Certifying the spin gap of a C₁₂H₁₂ anion with one hexagon in the extended Hubbard model

The neutral parent is C₁₂H₁₂, with the SMILES [CH2]C([CH2])=Cc1ccccc1C=C. Its 12 carbons, numbered in that order, have one π orbital each, and the 12 bonds are 1–2–3, 4–5–…–12, 2–4 and 5–10. The Hamiltonian is H = −t Σ hᵢⱼ + U Σ nᵢ↑nᵢ↓ + V Σ (nᵢ − 1)(nⱼ − 1), where hᵢⱼ = Σσ (c†ᵢσ cⱼσ + h.c.) hops along a bond. Here t = 1, U = 6 and V = 1 on the bonds, so energies are in units of t.

For 13 π electrons in this finite lattice model, E(S) is the lowest energy with total spin S. Which spin lies lowest, and by how much?

Bounds are rounded outwards (lower ones down, upper ones up). Gaps and ratios come from the rounded numbers.

The Hückel levels are ±2.271, ±1.762, ±1.414, ±1.110, ±0.712 and 0 (twice), so 13 free electrons leave an open shell, with three in the two orbitals at 0. That level is spanned by |1⟩ − |3⟩ and 2|1⟩ − 2|4⟩ + |6⟩ − |8⟩ + |10⟩ − |12⟩. The table has the first four of the six possible spins.

S | multiplets | free electrons | E(S) ≤ (Lanczos vector)
1/2 | 339,768 | −14.54 | −1.191
3/2 | 283,140 | −13.83 | −0.910
5/2 | 94,380 | −12.00 | −0.169
7/2 | 13,728 | −9.48 | 0.967

The trial states suggest Δ = E(3/2) − E(1/2) ≈ 0.281, but a positive lower bound on Δ needs a lower bound on E(3/2) above −1.191. We minimize ⟨H⟩ over moments for which ⟨A†B⟩ is a positive semidefinite matrix, and verify the dual solution in interval arithmetic. The sector enters as ⟨A†Z⟩ = 0 for Z = Σnᵢ − 13 and the total Sᶻ − S and S⁺, which annihilate a multiplet's top state. Moments are averaged over the symmetry (1↔3). Rung 0 draws A and B from 1, cᵢσ, nᵢ, nᵢ↑nᵢ↓, cᵢ↑cᵢ↓ and the spins Sᵢ, and each later rung adds a family, all together with adjoints, spin-rotated images and i ↔ j.

rung | added | moments | seconds | E(1/2) ≥ | E(3/2) ≥ | Δ ≥ | Δ ≤
0 | – | 758 and 758 | 2.4 | −9.264 | −8.593 | −7.402 | 8.354
1 | nᵢ↓cᵢ↑ on the 12 atoms | 1092 and 1092 | 3.0 | −4.158 | −3.787 | −2.596 | 3.248
2 | c†ᵢσ cⱼσ′ and cᵢσ cⱼσ′ on the 12 bonds | 2958 and 2958 | 43 | −2.746 | −2.321 | −1.130 | 1.836
3 | Sᶻᵢcⱼ↑ + S⁻ᵢcⱼ↓ on the 12 bonds | 4096 and 4096 | 89 | −2.323 | −2.006 | −0.815 | 1.413

No rung proves Δ > 0: the last leaves 1.096 between the bounds on E(3/2), which is 3.9 times the expected gap. The differences of each rung's two lower bounds, 0.371, 0.425 and 0.317 from rung 1 on, are only estimates. At rung 1, a rotation-invariant mixture with only ⟨S²⟩ ≥ 15/4 has 580 moments and gives E(3/2) ≥ −4.201, a loss of 0.414. Keeping Sᶻ = 3/2 but dropping the condition on S⁺ gives −3.787, with no loss at these digits.

Some uncertified moments at rung 3, beside the symmetry-averaged trial states', are:

moment | S = 1/2, optimum | S = 1/2, trial | S = 3/2, optimum | S = 3/2, trial
⟨Sᶻ₁⟩ | 0.189 | 0.311 | 0.347 | 0.388
⟨Sᶻ₂⟩ | −0.032 | −0.103 | −0.063 | −0.169
⟨Sᶻ₄⟩ | 0.051 | 0.042 | 0.187 | 0.301
⟨Sᶻ₅⟩ | 0.004 | −0.021 | 0.042 | −0.029
⟨Sᶻ₆⟩ | 0.014 | −0.005 | 0.096 | 0.045
⟨Sᶻ₇⟩ | 0.014 | 0.006 | 0.079 | 0.144
⟨Sᶻ₈⟩ | 0.009 | −0.024 | 0.064 | −0.019
⟨Sᶻ₉⟩ | 0.014 | 0.016 | 0.097 | 0.083
⟨h₁₂⟩ | 0.863 | 0.862 | 0.782 | 0.810
⟨h₂₄⟩ | 0.848 | 0.746 | 0.892 | 0.797
⟨h₄₅⟩ | 0.935 | 1.075 | 0.834 | 0.728
⟨h₅₆⟩ | 0.866 | 0.744 | 0.895 | 1.018
⟨h₅,₁₀⟩ | 0.760 | 0.754 | 0.752 | 0.734
⟨h₆₇⟩ | 1.017 | 1.112 | 0.938 | 0.890
⟨h₇₈⟩ | 0.940 | 0.846 | 0.944 | 0.878
⟨h₈₉⟩ | 0.997 | 1.021 | 0.957 | 1.111
electrons per orbital at −1.110 | 1.772 | 1.760 | 1.749 | 1.728
electrons per orbital at −0.712 | 1.659 | 1.661 | 1.591 | 1.716
electrons per orbital at 0.000 | 1.169 | 1.308 | 1.054 | 1.018
electrons per orbital at 0.712 | 0.555 | 0.437 | 0.758 | 0.989
electrons per orbital at 1.110 | 0.397 | 0.385 | 0.500 | 0.358

For other values of V the first rungs give these lower bounds on Δ.

V | E(1/2) ≤ | E(3/2) ≤ | difference | rung 1 | rung 2
0 | −0.493 | −0.255 | 0.238 | −1.345 | −0.975
0.75 | −0.993 | −0.724 | 0.269 | −2.254 | −1.090
1.5 | −1.653 | −1.338 | 0.315 | −3.362 | −1.187
3 | −4.683 | −3.708 | 0.975 | −6.414 | −0.904
6 | −32.071 | −25.895 | 6.176 | −1.939 | 4.816